Two qubits with antisymmetric exchange, and two modes with transverse coupling

With Pauli matrices X, Y, Z and untruncated oscillators a and b, in units of a's quantum,
H = Z₁ + 2Z₂ − 0.25(X₁Z₂ − Z₁X₂) + a†a + b†b + (0.5X₁ + 0.25X₂)(a + a†) + 0.5X₂(b + b†).
Bound the ground energy E from below, by sums of squares and by constraints on the ground state's moments.

Bounds are rounded outwards (lower ones down, upper ones up). Gaps and percentages come from the printed numbers, unless stated otherwise.

H is real. A Ritz state with up to 8 quanta gives E ≤ −3.21061908, which is S ≈ 0.164 below the uncoupled level at −3.0463. Dropping the squares A†A with A = 0.5X₁ + 0.25X₂ + a and A†A with A = 0.5X₂ + b leaves −0.5625 + Z₁ + 2Z₂ − 0.25(X₁X₂ + X₁Z₂ − Z₁X₂), so E ≥ −3.6191, a gap of 2.5 S.

Any other squares A†A may be dropped too, if what remains acts on the qubits alone. Letting A combine a, a†, b, b† and qubit operators of the same symmetry gives −3.2166, closing 99% of that gap. Further terms in A, the best pair first, with the runners-up in brackets:
Z₁a and Z₁a†: −3.2129, 99% closed (in their place, the pair with Z₁Z₂a would reach about −3.2136 and that with X₁X₂a −3.2152).
Z₂b and Z₂b†: −3.21146, 99.8% closed (in their place, the pair with Z₁Z₂b would reach about −3.21226 and that with Y₁Y₂b −3.21235).

Pruned and rounded, such a certificate is H = R + Σ Qᵢⱼvᵢ†vⱼ, with Q positive semidefinite and given by its lower triangle:
v = (X₁, iY₁, X₂, iY₂, Z₁Z₂, a, a†, b, b†, Z₁a),
Q = [0.563; −0.5, 0.481; 0, 0.004, 1.042; 0.005, 0, −1, 0.976; 0.118, −0.125, −0.127, 0.125, 0.055; 0.352, −0.156, 0.149, −0.106, −0.03, 0.931; 0.148, −0.156, 0.101, −0.106, 0.03, 0, 0.068; −0.003, −0.009, 0.305, −0.196, 0.023, −0.027, 0, 0.957; 0.003, −0.009, 0.195, −0.196, −0.023, 0, 0.027, 0, 0.043; 0, 0, 0, 0, 0, 0, 0, 0, 0, 0.001].
Expanding reproduces H's terms with oscillators, for example:
X₁a: 0.352 + 0.148 = 0.5
X₂a: 0.149 + 0.101 = 0.25
X₂b: 0.305 + 0.195 = 0.5
a†a: 0.931 + 0.068 + 0.001 = 1
b†b: 0.957 + 0.043 = 1
iY₁a: 0.156 − 0.156 = 0
iY₂a: 0.106 − 0.106 = 0
X₁b: −0.003 + 0.003 = 0
iY₁b: 0.009 − 0.009 = 0
iY₂b: 0.196 − 0.196 = 0
What remains is R = −3.228, so E ≥ −3.228. This short version closes 96% of the first gap.

Allowing every A that is linear in the oscillators is the same as minimizing ⟨H⟩ over moments of degree 2 with all ⟨A†A⟩ ≥ 0, and gives −3.21074. An eigenstate also has ⟨[H, O]⟩ = 0, which that optimum violates. Of the most violated cases, these four gain most, with shares from unrounded bounds:
[H, X₁X₂a²] = −0.5X₁a − X₂a + 0.5i(Y₁a² − Y₂a²) − 2X₁X₂a² + 4iX₁Y₂a² + 2iY₁X₂a² has the mean 0.0056. Imposed alone, it closes 1.5% of what is left.
[H, X₁X₂ab] = −0.5(X₁a + X₂b) − 0.25X₁b + 0.5i(Y₁ab − Y₂ab) − 2X₁X₂ab + 4iX₁Y₂ab + 2iY₁X₂ab has the mean −0.0035. Imposed alone, it closes 1.4% of what is left.
[H, X₁X₂b²] = −X₁b + 0.5i(Y₁b² − Y₂b²) − 2X₁X₂b² + 4iX₁Y₂b² + 2iY₁X₂b² has the mean 0.0047. Imposed alone, it closes 1.2% of what is left.
[H, X₂a²] = −0.5a − X₁X₂a − 2X₂a² + 4iY₂a² − 0.5iX₁Y₂a² has the mean −0.0039. Imposed alone, it closes 1.1% of what is left.
A ground state has ⟨O†[H, O]⟩ ≥ 0 as well, since O cannot lower its energy. The cases that limit the fourth moments are
O = a²: ⟨X₁a†²a + 0.5X₂a†²a + 2a†²a²⟩ ≤ 0.
O = ab: ⟨0.5(X₂a†b†a + X₁a†b†b) + 0.25X₂a†b†b + 2a†b†ab⟩ ≤ 0.
O = b²: ⟨X₂b†²b + 2b†²b²⟩ ≤ 0.

In the table O runs over the products whose commutator fits the degree, and ⟨Oᵢ†[H, Oⱼ]⟩ is a positive matrix.
constraints | moments | lower bound | gap/S | time
degree 2: squares | 125 | −3.21074 | 7.4e-4 | 30 ms
and [H, O] | 125 | −3.210669 | 3.0e-4 | 40 ms
and O†[H, O] | 125 | −3.210669 | 3.0e-4 | 90 ms
degree 4: squares alone | 571 | −3.21074 | 7.4e-4 | 0.7 s
and O†[H, O] for O = a², ab, b² | 571 | −3.2106207 | 9.9e-6 | 0.6 s
and [H, O] | 571 | −3.21061988 | 4.9e-6 | 1 s
and O†[H, O] | 571 | −3.21061913* | 3.0e-7 | 3 s
*Proved, but the solver was too inaccurate to tell whether these constraints give more.
Squares of degree 4 alone gain nothing, as their quartic terms cannot cancel. The solver's residuals are bounded with the ground state's ‖aᵏψ‖ ≤ 0.75ᵏ and ‖bᵏψ‖ ≤ 0.5ᵏ, which follow from taking those powers for O. Maximizing ⟨H⟩ under the last row's constraints gives E ≤ −3.2106190 with no trial state.

With ⟨H⟩ held below the Ritz bound, the sixth row encloses these moments of the equal mixture of ground states:
moment | first row's optimum (uncertified) | proved
⟨Z₁⟩ | −0.897 | [−0.8975, −0.8974]
⟨Z₂⟩ | −0.964 | [−0.9640, −0.9639]
⟨X₁Z₂⟩ | 0.284 | [0.2841, 0.2842]
⟨Z₁X₂⟩ | −0.120 | [−0.1197, −0.1196]
⟨X₁a⟩ | −0.213 | [−0.2125, −0.2124]
⟨X₂a⟩ | −0.066 | [−0.0666, −0.0665]
⟨X₂b⟩ | −0.115 | [−0.1146, −0.1145]
⟨a²⟩ | 0.123 | [0.1228, 0.1229]
⟨a†a⟩ | 0.059 | [0.0584, 0.0585]